Hydrogen in a spherical cavity with a screening cloud and a Neumann wall: Temple and Lehmann bounds

In atomic units, H = −½∇² − 1/r + 0.1875 − (1/1024)r² acts in the 3D continuum region r < 8, with ∂ψ/∂r = 0 at r = 8. The terms after the first two are the potential of a uniform cloud of charge −1 that fills the ball. Enclose E, the second level with ℓ = 1. Levels are counted within that sector.

Bounds, including intermediate ones, are rounded outwards (lower ones down, upper ones up). Gaps and percentages come from the printed numbers.

If E < ρ ≤ E₃, the third level, then (H − E)(H − ρ) ≥ 0. That gives Temple's E ≥ ⟨H⟩ − variance/(ρ − ⟨H⟩) whenever ⟨H⟩ < ρ. A polynomial with two nodes whose local energy Hψ/ψ is proved to exceed 0.497 shows that E₃ does too. Rounding down, take ρ = 0.49.

Put r = 8x and write the radial function as r f(x). On 0 < x < 1,
  Hf = [−x f″ − 4f′ − (16 − 24x + 8x³)f]/(128x).
The measure is x⁴ dx, and f needs f′(1) = −f(1). The first three basis functions are
  f₁ = 2 − x,  Hf₁ = −(7/32)/x + 1/2 − (3/16)x − (1/8)x² + (1/16)x³
  f₂ = 3x − 2x²,  Hf₂ = −(3/32)/x − 7/32 + (13/16)x − (3/8)x² − (3/16)x³ + (1/8)x⁴
  f₃ = 4x² − 3x³,  Hf₃ = −5/16 − (5/64)x + (9/8)x² − (9/16)x³ − (1/4)x⁴ + (3/16)x⁵
i, j | ⟨fᵢ, fⱼ⟩ | ⟨fᵢ, Hfⱼ⟩ | ⟨Hfᵢ, Hfⱼ⟩
1, 1 | 29/105 | 79/20160 | 1381/3548160
1, 2 | 1/4 | 23/5040 | 1751/3548160
2, 2 | 29/126 | 421/73920 | 16553/23063040
1, 3 | 19/84 | 53/11088 | 96419/184504320
2, 3 | 19/90 | 621/98560 | 32465/36900864
3, 3 | 97/495 | 2/273 | 227209/184504320

The 2×2 secular equation 4773120ε² − 863584ε + 6673 = 0 has roots 0.0080888 and 0.17284 (rounded up), so E ≤ 0.17284. Lehmann's vector, which maximizes the Temple bound, is near
  f = 7f₁ − 8f₂ = 14 − 31x + 16x²,
  Hf = −(25/32)/x + 21/4 − (125/16)x + (17/8)x² + (31/16)x³ − x⁴,
with ⟨H⟩ = 10069/58432 ≈ 0.172320 and variance 0.0072509. Subtracting 0.0072509/0.31768 ≈ 0.022825 gives E ≥ 0.1494.
The 3×3 secular equation ε³ − 0.690322ε² + 0.0859901ε − 5.06405e-4 ≈ 0 has roots 0.0061944, 0.15430 and 0.52983 (rounded up), so E ≤ 0.15430. Lehmann's vector is near
  f = 11f₁ − 17f₂ + 5f₃ = 22 − 62x + 54x² − 15x³,
  Hf = −(13/16)/x + 245/32 − (1041/64)x + (85/8)x² + (17/16)x³ − (27/8)x⁴ + (15/16)x⁵,
with ⟨H⟩ ≈ 0.15702 and variance 0.001904. Subtracting 0.001904/0.3330 ≈ 0.00572 gives E ≥ 0.15130.

More polynomials close the gap, which is given relative to Δ = E₃ − E ≈ 0.345:
functions | Ritz upper | Temple with Ritz's vector | Lehmann lower | gap/Δ | seconds
2 | 0.173 | 0.149 | 0.149 | 0.070 | 0.002
3 | 0.1543 | 0.1501 | 0.1515 | 0.0081 | 0.004
4 | 0.15293 | 0.15250 | 0.15270 | 6.7e-4 | 0.004
5 | 0.1528571 | 0.1528425 | 0.1528475 | 2.8e-5 | 0.006
7 | 0.15285560801 | 0.15285560773 | 0.15285560780 | 6.1e-10 | 0.01

At ρ = 0.49, raising the lower bound from 0.1515 to 0.15285560780 closes 48% of the 3-function gap.

Local-energy bounds on the lowest level at four values of ℓ:
ℓ | lower | upper
0 | −0.31552 | −0.31551
1 | 0.00591 | 0.00592
2 | 0.07350 | 0.07351
3 | 0.14982 | 0.14983
So E lies above the lowest levels of ℓ = 0, 1, 2 and 3.